Spectral gap of a quantum graph with 14 vertices and 18 wires

The wires are AB, AD, AL, CE, CN, EH of length 1; BC, BM, DF, DK, EF, EG, FJ, GH, HI, IJ, IK, JK of length 2. The Hamiltonian is −d²/dx², with ψ continuous and outgoing slopes that add up to zero at each vertex, so λ₁ = 0. Bound the gap λ₂. Which wire's length matters most?

Bounds are rounded outwards (lower ones down, upper ones up). Percentages and ratios come from the printed bounds.

Cutting AL, BM or CN disconnects the graph, so rearrangement compares it only with an interval of the same length 30 (Nicaise): λ₂ ≥ π²/900 ≥ 0.0109.

From above, take ψ linear on each wire, with A = 6, B = 8, C = 4, D = 2, E = 0, F = −2, G = −2, H = −2, I = −5, J = −5, K = −4, L = 6, M = 11, N = 4.

wire | ℓ | ∫ψ′² | ∫ψ | ∫ψ²
AB | 1 | 4 | 7 | 148/3
AD | 1 | 16 | 4 | 52/3
AL | 1 | 0 | 6 | 36
BC | 2 | 8 | 12 | 224/3
BM | 2 | 9/2 | 19 | 182
CE | 1 | 16 | 2 | 16/3
CN | 1 | 0 | 4 | 16
DF | 2 | 8 | 0 | 8/3
DK | 2 | 18 | −2 | 8
EF | 2 | 2 | −2 | 8/3
EG | 2 | 2 | −2 | 8/3
EH | 1 | 4 | −1 | 4/3
FJ | 2 | 9/2 | −7 | 26
GH | 2 | 0 | −4 | 8
HI | 2 | 9/2 | −7 | 26
IJ | 2 | 0 | −10 | 50
IK | 2 | 1/2 | −9 | 122/3
JK | 2 | 1/2 | −9 | 122/3
all | 30 | 185/2 | 1 | 1768/3

With its mean removed, λ₂ ≤ (185/2)/(1768/3 − 1²/30) = 925/5893 ≤ 0.1570.

On all such functions, ∫ψ′² − 0.15∫ψ² has the diagonal (2.85, 1.75, 2.3, 1.75, 2.7, 1.2, 0.8, 1.75, 1.2, 1.2, 1.2, 0.95, 0.4, 0.95) and the off-diagonals −1.025 for ℓ = 1 and −0.55 for ℓ = 2. Of its pivots 2.85, 1.38, 2.08, 1.27, 2.19, 0.808, 0.636, 0.025, −10.9, 1.99, 1.40, 0.342, 0.049, 0.120, one is negative, so these functions' gap exceeds 0.15. The rest of a general ψ vanishes at the vertices, adds its energy without a cross term, and costs at least π²/4. By Cauchy–Schwarz, 1/λ₂ ≤ 1/0.15 + 4/π², so λ₂ ≥ 0.1414. Dividing the wires into equal elements, the same two arguments give:

length | nodes | lower | upper | width/upper | time
1 | 26 | 0.1478 | 0.1501 | 1.5% | 2 ms
1/2 | 56 | 0.14811 | 0.14868 | 0.38% | 4 ms
1/4 | 116 | 0.14819 | 0.14834 | 0.10% | 9 ms
1/8 | 236 | 0.148213 | 0.148248 | 0.024% | 50 ms

On a wire of length ℓ, a solution of energy k² is fixed by its end values, which allows an exact count. The number of levels below k² is Σ⌊kℓ/π⌋ plus the number of negative Gaussian pivots of the vertex matrix with diagonal Σ cot kℓ and off-diagonals −1/sin kℓ.

Here every kℓ is below π, so only the pivots count.

k | pivots, A to N | count
0.38499 | 7.40, 3.57, 5.39, 3.29, 5.67, 2.06, 1.63, −0.063, 35.9, 4.61, 3.31, 0.871, 0.089, 0.00020 | 1
0.385 | 7.40, 3.57, 5.39, 3.29, 5.67, 2.06, 1.63, −0.063, 35.8, 4.61, 3.31, 0.871, 0.088, −0.00059 | 2

The count alone gives 0.1482173 ≤ λ₂ ≤ 0.1482250, and its lower bound is 14 times the first one.

Shortening a wire cannot lower λ₂. Here each in turn loses a length of 1/2.

wire | trial ψ at its vertices | new λ₂ ≥ | new λ₂ ≤ | change of midpoint
DK | 2, −4 | 0.15529 | 0.15530 | +4.8%
AD | 6, 2 | 0.16500 | 0.16501 | +11%
BC | 8, 4 | 0.15675 | 0.15676 | +5.8%
CE | 4, 0 | 0.16011 | 0.16012 | +8.0%
DF | 2, −2 | 0.15031 | 0.15032 | +1.4%
BM | 8, 11 | 0.16192 | 0.16193 | +9.2%
FJ | −2, −5 | 0.15196 | 0.15197 | +2.5%
HI | −2, −5 | 0.15170 | 0.15171 | +2.4%
AB | 6, 8 | 0.15921 | 0.15922 | +7.4%
EF | 0, −2 | 0.14875 | 0.14876 | +0.36%
EG | 0, −2 | 0.14869 | 0.14870 | +0.32%
EH | 0, −2 | 0.15224 | 0.15225 | +2.7%
IK | −5, −4 | 0.15126 | 0.15127 | +2.1%
JK | −5, −4 | 0.15096 | 0.15097 | +1.9%
AL | 6, 6 | 0.15205 | 0.15206 | +2.6%
CN | 4, 4 | 0.14982 | 0.14983 | +1.1%
GH | −2, −2 | 0.14869 | 0.14870 | +0.32%
IJ | −5, −5 | 0.15157 | 0.15158 | +2.3%

Among these, the largest rise is 11%, for AD.